From D towards DQG, one inequality at a time: 1,2-dioxetanone (C₂H₂O₃) with C2–O2 at 1.9 Å, (6e, 5o)

The model geometry is Cs, with these bond lengths in Å: C1–O1 1.18; C1–C2 1.51; C1–O3 1.37; C2–O2 1.44; O2–O3 1.42; C2–H1, C2–H2 1.09. Angles: O2–C2–C1 86°, O1–C1–C2 140°, H1–C2–C1 116°. Dihedrals: H1–C2–C1–O3 113°, O2–C2–C1–O3 0°, O1–C1–C2–O2 180°. From there C2–O2 is set to 1.9 Å, with the other exactly given coordinates fixed. H is the Coulomb Hamiltonian of 6 electrons in the 5 natural orbitals of a ¹A′ CASSCF/6-31G solution, with 16 inner orbitals (14 a′, 2 a″) kept full. This finite model is defined by its integrals in double precision, and its lower bounds say nothing about the continuum.

Orbitals (Cs labels; main atomic weights):
1 (a″): mixed; O3 2p 75%, O2 2p 15%
2 (a″): π(C1–O1); O1 2p 68%, C1 2p 28%
3 (a′): σ(C2–O2); O2 2p 63%, C2 2p 31%
4 (a′): σ*(C2–O2); C2 2p 53%, O2 2p 35%
5 (a″): π*(C1–O1); C1 2p 57%, O1 2p 31%

The determinant Φ with occupations |22200⟩ lies at −301.0980 hartree. E is H's lowest singlet eigenvalue, in millihartree (mEh) from there, and −E will be called the correlation energy. Starting from the D lower bound, how much does each short violated inequality of type Q or G buy?

Energy bounds are rounded outwards (lower ones down, upper ones up). The gaps and percentages that follow come from the printed numbers.

⟨H⟩ is linear in the one- and two-electron density matrices (the moments), so its minimum under conditions that every state obeys is a lower bound, here certified in interval arithmetic. The minimizing moments are called the optimum. With annihilators a, occupations n = a†a and their total N, ⟨B†B⟩ ≥ 0 for any linear combination B of monomials aa (D), a†a† (Q) or a†a (G). The moments are spin-invariant, and obey the sum rules ⟨X(N − 6)⟩ = ⟨XS_z⟩ = 0 for X = 1 or a†a.

Full CI (28 ¹A′ functions) gives a state Ψ with the leading weights |22200⟩ 0.895, |22020⟩ 0.071, |20202⟩ 0.030, |20022⟩ 0.0024, |12111⟩ 0.00080, |02202⟩ 0.00052 and occupations 1.998, 1.935, 1.853, 0.147, 0.067. Ψ proves E ≤ −93.070 and is numerically exact, so a lower bound's gap to that is its own slack. D gives E ≥ −2188.1, a gap of 2251% of the correlation energy, and DQG gives E ≥ −93.431 (0.39%, in 0.03 s). Each step below finds a few monomials that expose a violation in the last optimum, imposes the condition on all their combinations (a small block of its matrix), and minimizes again. Progress is given as a share of the way from D to DQG. Moments are uncertified, and those of the D optimum include the occupations 0.062, 2.800, 2.336, 0.664, 0.138.

Step 1. The optimum violates G on orbitals 2 [π(C1–O1)] and 3 [σ(C2–O2)]. For B = a†₂↑a₃↓, B†B = (1−n₂↑)n₃↓ = n₃↓ − n₂↑n₃↓ has the mean 0.030 in Ψ, but −2.092 in that optimum. Then E ≥ −1601.7, up by 586.4, and 28% of the way.

Step 2. The optimum violates G on orbitals 1 [mixed] and 2 [π(C1–O1)]. For B = a†₁↑a₂↓, B†B = (1−n₁↑)n₂↓ = n₂↓ − n₁↑n₂↓ has the mean 0.001 in Ψ, but −2.435 in that optimum. Then E ≥ −1553.7, up by 48.0, and 30% of the way.

Step 3. The optimum violates G on orbitals 3 [σ(C2–O2)] and 5 [π*(C1–O1)]. For B = a†₃↑a₅↓, B†B = (1−n₃↑)n₅↓ = n₅↓ − n₃↑n₅↓ has the mean 0.003 in Ψ, but −0.933 in that optimum. Then E ≥ −1452.3, up by 101.4, and 35% of the way.

Step 4. The optimum violates Q on orbital 2 [π(C1–O1)]. For B = a†₂↑a†₂↓, B†B = (1−n₂↑)(1−n₂↓) = 1 − n₂↑ − n₂↓ + n₂↑n₂↓ has the mean 0.032 in Ψ, but −0.873 in that optimum. Then E ≥ −1209.5, up by 242.8, and 47% of the way.

Step 5. The optimum violates Q on orbital 3 [σ(C2–O2)]. For B = a†₃↑a†₃↓, B†B = (1−n₃↑)(1−n₃↓) = 1 − n₃↑ − n₃↓ + n₃↑n₃↓ has the mean 0.073 in Ψ, but −0.674 in that optimum. Then E ≥ −1182.0, up by 27.5, and 48% of the way.

Step 6. The optimum violates Q on orbital 5 [π*(C1–O1)]. For B = a†₅↑a†₅↓, B†B = (1−n₅↑)(1−n₅↓) = 1 − n₅↑ − n₅↓ + n₅↑n₅↓ has the mean 0.966 in Ψ, but −0.712 in that optimum. Then E ≥ −1157.8, up by 24.2, and 49% of the way.

Step 7. The optimum violates Q on orbitals 2 [π(C1–O1)] and 5 [π*(C1–O1)]. For B = a†₂↑a†₅↓, B†B = (1−n₂↑)(1−n₅↓) = 1 − n₂↑ − n₅↓ + n₂↑n₅↓ has the rounded mean 0.000 in Ψ, but −0.447 in that optimum. Then E ≥ −1017.1, up by 140.7, and 56% of the way.

Step 8. The optimum violates G on orbitals 1 [mixed], 2 [π(C1–O1)] and 3 [σ(C2–O2)]. Take B₁ = a†₃↑a₂↓ and B₂ = a†₃↑a₁↓.
rounded mean of | Ψ | after step 7
B₁†B₁ = n₂↓(1−n₃↑) = n₂↓ − n₂↓n₃↑ | 0.071 | −0.046
B₂†B₂ = n₁↓(1−n₃↑) = n₁↓ − n₁↓n₃↑ | 0.073 | −0.081
B₁†B₂ = (1 − n₃↑)a†₂↓a₁↓ | 0.000 | −0.444
The last column's −0.081 for B₂ is already impossible, and the cross term makes it worse. For B = B₁ + B₂, ⟨B†B⟩ = −0.046 − 0.081 − 2×0.444 = −1.015, against 0.144 in Ψ. Then E ≥ −1010.9, up by 6.2, and 56% of the way.

Step 9. The optimum violates Q on orbital 1 [mixed]. For B = a†₁↑a†₁↓, B†B = (1−n₁↑)(1−n₁↓) = 1 − n₁↑ − n₁↓ + n₁↑n₁↓ has the mean 0.001 in Ψ, but −0.488 in that optimum. Then E ≥ −994.4, up by 16.5, and 57% of the way.

Step 10. The optimum violates Q on orbitals 1 [mixed] and 3 [σ(C2–O2)]. Take B₁ = a†₁↑a†₁↓ and B₂ = a†₃↑a†₃↓.
rounded mean of | Ψ | after step 9
B₁†B₁ = (1−n₁↑)(1−n₁↓) = 1 − n₁↑ − n₁↓ + n₁↑n₁↓ | 0.001 | 0.000
B₂†B₂ = (1−n₃↑)(1−n₃↓) = 1 − n₃↑ − n₃↓ + n₃↑n₃↓ | 0.073 | 0.000
B₁†B₂ = a₁↓a₁↑a†₃↑a†₃↓ = a†₃↑a†₃↓a₁↓a₁↑ | 0.000 | −0.537
In the last column B₁ has a mean square of about zero, which by Cauchy–Schwarz leaves no room for such a cross term. For B = B₁ + B₂, ⟨B†B⟩ = 0.000 + 0.000 − 2×0.537 = −1.074, against 0.074 in Ψ. Then E ≥ −992.8, up by 1.6, and 57% of the way.

Some later steps, taken in the same way:
step | type | the block's lowest eigenvalue | E ≥ | of the way | gap over −E
15 | Q | −0.52 | −762.6 | 68% | 719%
20 | Q | −0.33 | −584.8 | 77% | 528%
30 | G | −0.17 | −362.9 | 87% | 290%
40 | Q | −0.097 | −218.5 | 94% | 135%

At step 10, withdrawing the block of step 1, 2, 3, 4, 5, 6, 7, 8, 9 or 10 would cost under 0.1, under 0.1, 26.1, 294.3, under 0.1, under 0.1, 141.7, 13.5, under 0.1 or 1.6 mEh. After step 40, the whole matrices still have an eigenvalue of −0.32 in Q and −0.62 in G.